Moment bounds for a dimer of edge-sharing t₂g ions with eight electrons

The cluster has six orbitals and eight electrons, with model parameters in eV:
- ion A: orbitals xz, yz and xy at ε = 0; U = 2.5, J = 0.5
- ion B: orbitals xz, yz and xy at ε = −0.5; U = 2.5, J = 0.5
Each atom has Σ εᵢnᵢ + U Σ nᵢ↑nᵢ↓, plus Kanamori's (U − 5J/2)nᵢnⱼ − 2J Sᵢ·Sⱼ + J(c†ᵢ↑c†ᵢ↓cⱼ↓cⱼ↑ + h.c.) for each pair of its orbitals. The hopping −t Σσ (c†ᵢσ cⱼσ + h.c.) has t = 0.6 for A(xy)–B(xy); t = −0.2 for A(xz)–B(yz) and A(yz)–B(xz).

E(S) is this finite model's lowest energy with total spin S, measured from 15 eV, the rounded minimum without hopping. Do high-degree operators on single atoms or bilinears between atoms give the better lower bound?

Bounds are rounded outwards (lower ones down, upper ones up, after a tiny safety margin that can shift even round values). Gaps and percentages come from the printed numbers, and those marked ≤ are rounded up.

Writing n(s) for n electrons with spin s, the interacting atoms have these lowest energies at and near their fillings:
- A: 3(1/2) at 4.5; 3(3/2) at 3; 4(0) at 9.5; 4(1) at 8.5; 5(1/2) at 15
- B: 3(1/2) at 3; 3(3/2) at 1.5; 4(0) at 7.5; 4(1) at 6.5; 5(1/2) at 12.5

Without hopping, a lowest state has 4(1) on A and 4(1) on B, at 8.5 + 6.5. With it, numerical eigenvectors give E(0) ≤ −0.41769, E(1) ≤ −0.44089 and E(2) ≤ −0.49789. For certified lower bounds we minimize ⟨H⟩ over symmetric moments that make ⟨X†Y⟩ positive semidefinite for X and Y in one list for the whole cluster, in a state annihilated by Σnᵢ − 8, by the total Sᶻ − S and S⁺, and by operators that lead to an impossible sector. The list always has 1, c, c† and the bilinears within each atom.

One route adds the bilinears between atoms, which gives the D, Q and G conditions. The other makes each interacting atom's density matrix positive, and adds the spin-½ parts of its cubic operators c†cc and quintic ones c†c†ccc, with adjoints, in which just one orbital, a hopping one, appears an odd number of times. For example, with A's orbitals numbered in order, the commutator of c₁↑ with that atom's energy is 2.5n₁↓c₁↑ + n₂↑c₁↑ + 1.5n₂↓c₁↑ − 0.5S⁻₂c₁↓ + 0.5c†₁↓c₂↓c₂↑ + n₃↑c₁↑ + 1.5n₃↓c₁↑ − 0.5S⁻₃c₁↓ + 0.5c†₁↓c₃↓c₃↑. Spin dressing adds Sᶻc↑ + S⁻c↓, with an ion's spin and another atom's hopping electron.

constraints | moments for each S | seconds | E(0) ≥ | E(1) ≥ | E(2) ≥ | gap/|E(2)|
atomic density matrices | 87, 176, 176 | 0.4 | −1.601 | −1.439 | −0.801 | 61%
those + cubic | 183, 368, 368 | 1.5 | −0.852 | −0.812 | −0.5324 | 6.9%
those + cubic + quintic | 1183, 2368, 2368 | 162 | −0.744 | −0.741 | −0.5275 | 5.9%
DQG | 71, 156, 156 | 0.4 | −0.5045 | −0.552 | −0.49790 | ≤0.01%
DQG + atomic density matrices | 109, 232, 232 | 1.2 | −0.5032 | −0.552 | −0.49790 | ≤0.01%
both routes | 1183, 2380, 2380 | 162 | −0.4357 | −0.4887 | −0.49790 | ≤0.01%
both + spin dressing | 1271, 2592, 2592 | 160 | −0.4310 | −0.4836 | −0.49790 | ≤0.01%

For the quintet, which hopping takes down to −0.498 eV, DQG ends within 0.01 meV, while the atomic route leaves 29.61 meV. The trial states put the triplet 57 meV above the quintet, and the table proves at least 14.29 meV. These are some uncertified optimal moments for S = 2, each rounded on its own, where a hop is Σσ (c†c + h.c.).

mean of | first row | with cubic | DQG | last row | trial state, symmetrized
electrons in A(xz) | 1.250 | 1.157 | 1.125 | 1.125 | 1.125
electrons in A(xy) | 1.500 | 1.491 | 1.532 | 1.532 | 1.532
electrons in B(xz) | 1.250 | 1.379 | 1.375 | 1.375 | 1.375
electrons in B(xy) | 1.500 | 1.437 | 1.468 | 1.468 | 1.468
spin squared on A | 2.000 | 2.360 | 2.405 | 2.405 | 2.405
spin squared on B | 2.000 | 1.773 | 1.747 | 1.747 | 1.747
hop A(xz)–B(yz) | −0.500 | −0.486 | −0.377 | −0.377 | −0.377
hop A(xy)–B(xy) | 1.000 | 0.844 | 0.903 | 0.903 | 0.903
spin product of A and B | 1.000 | 0.933 | 0.924 | 0.924 | 0.924

Scaling every hopping changes the comparison as follows.

S | factor | E(S) ≤ | with cubic | gap | DQG | gap
0 | 0.25 | −0.0269 | −0.1051 | 291% | −0.0370 | 38%
0 | 0.5 | −0.1073 | −0.318 | 196% | −0.1416 | 32%
0 | 2 | −1.4737 | −2.112 | 43% | −1.586 | 7.6%
0 | 4 | −4.2645 | −4.956 | 16% | −4.3322 | 1.6%
1 | 0.25 | −0.0267 | −0.1221 | 357% | −0.1002 | 275%
1 | 0.5 | −0.1038 | −0.330 | 218% | −0.2036 | 96%
1 | 2 | −1.6566 | −1.945 | 17% | −1.6872 | 1.8%
1 | 4 | −4.5876 | −4.690 | 2.2% | −4.5983 | 0.23%
2 | 0.25 | −0.052466 | −0.0595 | 13% | −0.052467 | ≤0.01%
2 | 0.5 | −0.17550 | −0.1967 | 12% | −0.17551 | ≤0.01%
2 | 2 | −1.22912 | −1.2574 | 2.3% | −1.22913 | ≤0.01%
2 | 4 | −2.77615 | −2.7937 | 0.63% | −2.77616 | ≤0.01%